Ground-state bootstrap of two coupled Kerr oscillators

Bosonic modes a and b have, with no cut-off on the number of quanta,
  H = a†²a² − 2a†a + b†²b² − 2b†b − 2(a†b + b†a).
Bound its lowest eigenvalue E₀ on both sides.

Bounds, including derived ones, are rounded outwards (lower ones down, upper ones up). Widths, growth factors and percentages come from the printed numbers.

H conserves a†a + b†b. Means are taken in a ground state, averaged over all phase rotations that fix H, (a, b) → (b, a) and complex conjugation, so they are real. The equations of motion are
  [a, H] = 2a†a² − 2a − 2b
  [b, H] = 2b†b² − 2a − 2b
No operator lowers the ground energy, so ⟨O†[H, O]⟩ ≥ 0:
  O = a: −2⟨a†²a²⟩ + 2⟨a†a⟩ + 2⟨b†a⟩ ≥ 0
  O = a†: 2⟨a†²a²⟩ + 2⟨a†a⟩ − 2⟨b†a⟩ − 2 ≥ 0
  O = a†a: 2⟨b†a⟩ ≥ 0
  O = a†b: 2⟨a†²b†a²b⟩ − 2⟨a†b†²ab²⟩ + 2⟨a†b†a²⟩ + 4⟨a†b†ab⟩ − 2⟨b†²ab⟩ − 2⟨b†²b²⟩ + 2⟨b†a⟩ ≥ 0

For a short certificate, H equals −10.9 + Σ v†Gv, where the positive pivots of G's Gaussian elimination show that it is a sum of squares:
  v = (b†b, b†a, a†b, a†a, 1), G = [0.8699, −0.2361, 0.4501, −0.41845, −1.5548; −0.2361, 0.2397, −0.1265, 0.4501, −0.7639; 0.4501, −0.1265, 0.2397, −0.2361, −0.7639; −0.41845, 0.4501, −0.2361, 0.8699, −1.5548; −1.5548, −0.7639, −0.7639, −1.5548, 10.9], pivots ≈ 0.87, 0.18, 0.0067, 0.0048, 0.068
    v†Gv = 0.8699a†²a² + 0.214(a†²ab + a†b†a²) − 0.1265(a†²b² + b†²a²) − 0.3575a†b†ab + 0.214(a†b†b² + b†²ab) + 0.8699b†²b² − 2a†a − 2(a†b + b†a) − 2b†b + 10.9
  v = (b², ab, a²), G = [0.1301, −0.214, 0.1265; −0.214, 0.3575, −0.214; 0.1265, −0.214, 0.1301], pivots ≈ 0.13, 0.0055, 7.2×10⁻⁴
    v†Gv = 0.1301a†²a² − 0.214(a†²ab + a†b†a²) + 0.1265(a†²b² + b†²a²) + 0.3575a†b†ab − 0.214(a†b†b² + b†²ab) + 0.1301b†²b²
So E₀ ≥ −10.9. With squares only, the optimum has ⟨(a†a + b†b − 4)(a†a + b†b − 5)⟩ = −0.10, which no whole number of quanta allows. Imposing the sign of such products, near the mean numbers that diagonalization gives for the Kerr modes and their total, closes 6.5% of its distance from the best upper bound found below.

By themselves, squares O†O with O above degree 2 add nothing, since their leading terms can't cancel. They count in the rows that impose both ⟨O†O⟩ ≥ 0 and ⟨O†[H, O]⟩ ≥ 0, which do not use the products. The table has the least and greatest ⟨H⟩ that the constraints allow, for all O up to a degree, from exactly checked semidefinite duals. The width between them is relative to 2.72, the best upper bound's gain over the best coherent state, whose energy is about −8.

constraints | free moments | lower | upper | width | seconds
squares only | 6 | −10.8216 | none | — | 0.06
squares and such products | 6 | −10.8151 | none | — | 0.1
both, degree 2 | 10 | −10.814 | −2.99 | 2.9 | 0.2
both, degree 3 | 17 | −10.763 | −9.91 | 0.31 | 0.4
both, degree 4 | 25 | −10.748 | −10.623 | 0.046 | 0.7
both, degree 5 | 35 | −10.72185455 | −10.72185454 | 3.7×10⁻⁹ | 2

A trial state with 30 oscillator states a mode gives E₀ ≤ −10.72185454. With constraints left out at degree 4, each bound's distance from the opposite end of the best interval, [−10.72185455, −10.72185454], grows by the factor in brackets:

restriction | lower | upper
O above degree 2 only annihilates | −10.814 (×3.5) | −3.71 (×71)
O above degree 2 has at most one creation operator | −10.758 (×1.4) | −4.06 (×67)
no O above degree 2 mixes modes | −10.774 (×2.0) | −6.54 (×42)
⟨O†[H, O]⟩ ≥ 0 only to degree 3, stationarity kept | −10.753 (×1.2) | −10.59 (×1.3)
⟨O†O⟩ only to degree 3 | −10.758 (×1.4) | −10.53 (×1.9)

With ⟨H⟩ at most the trial state's energy, the constraints bound other means, beside uncertified values.

mean of | certified at degree 4 | an optimum with squares only
a†a | [2.25, 2.51] | 2.37
a†²a² | [3.46, 4.43] | 3.86
a†b + b†a | [4.31, 4.79] | 4.54
a†b†ab | [4.4, 5.6] | 5.01

The best coherent state, rounded to a = 1.4 and b = 1.4, gives E₀ ≤ −7.996. On the Fock states |1, 4⟩, |2, 3⟩, |3, 2⟩, |4, 1⟩, |5, 0⟩,
  H = [2, −4√2, 0, 0, 0; −4√2, −2, −6, 0, 0; 0, −6, −2, −4√2, 0; 0, 0, −4√2, 2, −2√5; 0, 0, 0, −2√5, 10],
and the vector (0.44, 0.98, 1, 0.48, 0.11) gives E₀ ≤ −10.637. The ratio ⟨a†²a²⟩/⟨a†a⟩² is in [0.54, 0.88], so the number distribution is narrower than Poisson's.